Bottom of the lowest band, from local energies, in a rhombohedral lattice with space group R32

A particle in the infinite continuum has H = −∇² + V, where

V = −0.4 C₁ − 0.2 C₂
C₁ = cos(x + z) + cos(y − z) + cos(x − y − z)
C₂ = sin(2x − y) − sin(x − 2y) − sin(x + y)

The coordinates are the phases bᵢ·r of the conventional cell's reciprocal basis, so ∇² = ∂x² + ∂x∂y + ∂y² + 0.25∂z², with energies in units of ħ²b₁²/2m. Reciprocal vectors G = (h, j, l) have integer entries with j + l − h divisible by 3, and |G|² = h² + hj + j² + 0.25l². Bound the least energy E₀, which is measured from V's mean.

Bounds are rounded outwards (lower ones down, upper ones up). Percentages come from the printed numbers.

Term by term V ≥ −(0.4×3 + 0.2×3) = −1.8, and subdividing the cell proves V ≥ v = −1.21. To improve on E₀ ≥ −1.21, write H = (∇ + ∇S)†·(∇ + ∇S) + ε, with S real and periodic. Here ε = V + ∇²S − |∇S|² is the local energy of exp(−S). The first term is nonnegative and annihilates exp(−S), so min ε ≤ E₀ ≤ max ε (Barta).

Build S from C₁ and C₂. Each symmetrized wave C below has −∇²C = tC, so its coefficient in ∇Cᵢ·∇Cⱼ is that in CᵢCⱼ times (tᵢ + tⱼ − t)/2.

wave | t | size at most
C₁ | 1.25 | 3
C₂ | 3 | 3
C₃ = cos(x − 2z) + cos(y + 2z) + cos(x − y + 2z) | 2 | 3
C₄ = cos(2x − y) + cos(x − 2y) + cos(x + y) | 3 | 3
C₅ = cos(2x + 2z) + cos(2y − 2z) + cos(2x − 2y − 2z) | 5 | 3
C₆ = sin(3x − 2y − z) + sin(3x − y + z) − sin(2x − 3y − z) − sin(2x + y + z) − sin(x − 3y + z) − sin(x + 2y − z) | 7.25 | 6
C₇ = cos 3x + cos 3y + cos(3x − 3y) | 9 | 3
C₈ = cos(4x − 2y) + cos(2x − 4y) + cos(2x + 2y) | 12 | 3

C₁² = 3/2 + C₃ + C₄ + (1/2) C₅, so |∇C₁|² = 15/8 + (1/4) C₃ − (1/4) C₄ − (5/8) C₅
C₁C₂ = (1/2) C₆, so ∇C₁·∇C₂ = −(3/4) C₆
C₂² = 3/2 − C₄ + C₇ − (1/2) C₈, so |∇C₂|² = 9/2 − (3/2) C₄ − (3/2) C₇ + (3/2) C₈

For S = s₁C₁ + s₂C₂, ε has mean −1.875 s₁² − 4.5 s₂², and its terms include C₁ times −0.4 − 1.25 s₁ and C₂ times −0.2 − 3 s₂.

The coefficients −0.32 and −1/15 would make ∇²S cancel V. Tuned for a term-by-term estimate, S = −0.3 C₁ − 0.066 C₂ gives
ε = −0.188352 − 0.025 C₁ − 0.002 C₂ − 0.0225 C₃ + 0.029034 C₄ + 0.05625 C₅ + 0.0297 C₆ + 0.006534 C₇ − 0.006534 C₈.
The waves add up to at most 0.6218 in size, so E₀ ≥ −0.811.

Tuned for the true minimum, S = −0.25 C₁ − 0.05 C₂ gives
ε = −0.1284375 − 0.0875 C₁ − 0.05 C₂ − 0.015625 C₃ + 0.019375 C₄ + 0.0390625 C₅ + 0.01875 C₆ + 0.00375 C₇ − 0.00375 C₈.
Subdivision proves −0.352 ≤ ε ≤ 0.27 everywhere.

Since min ε is concave in S, it can be maximized numerically, and then proved by subdivision. The listed waves join S in order of their terms' sizes in the last ε above. The shortfall is measured from the upper end of −0.2006 ≤ E₀ ≤ −0.2005, which Ritz's method and a Schur complement give in 583 fully symmetric functions (the ground state is positive, so it has that symmetry).

waves in S | rounded coefficients of C₁, C₂ | E₀ ≥ | relative shortfall | time
C₁ and C₂ | −0.25, −0.049 | −0.352 | 76% | 0.1 s
+ C₅, C₆ | −0.29, −0.061 | −0.260 | 30% | 0.9 s
+ C₃, C₄, C₇, C₈ | −0.29, −0.061 | −0.234 | 17% | 2.3 s
+ 8 more from the previous row's ε | −0.30, −0.064 | −0.219 | 9.2% | 0.8 s
+ 16 more from the previous row's ε | −0.30, −0.063 | −0.212 | 5.7% | 1.3 s

Add one wave to C₁ and C₂ and optimize again. C₃ with a rounded coefficient of −0.016 gives E₀ ≥ −0.322 (removing 20% of the shortfall), C₄ with 0.011 gives −0.326 (17%), C₅ with 0.0081 gives −0.307 (30%), C₇ with 0.0015 gives −0.341 (7.3%) and C₈ with −0.00049 gives −0.346 (4.0%). C₆ removes little or nothing.

Second-order perturbation theory gives −0.4²×(3/2)/1.25 − 0.2²×(3/2)/3 ≈ −0.2120, which is provably too low, by about 5.7% of |E₀|.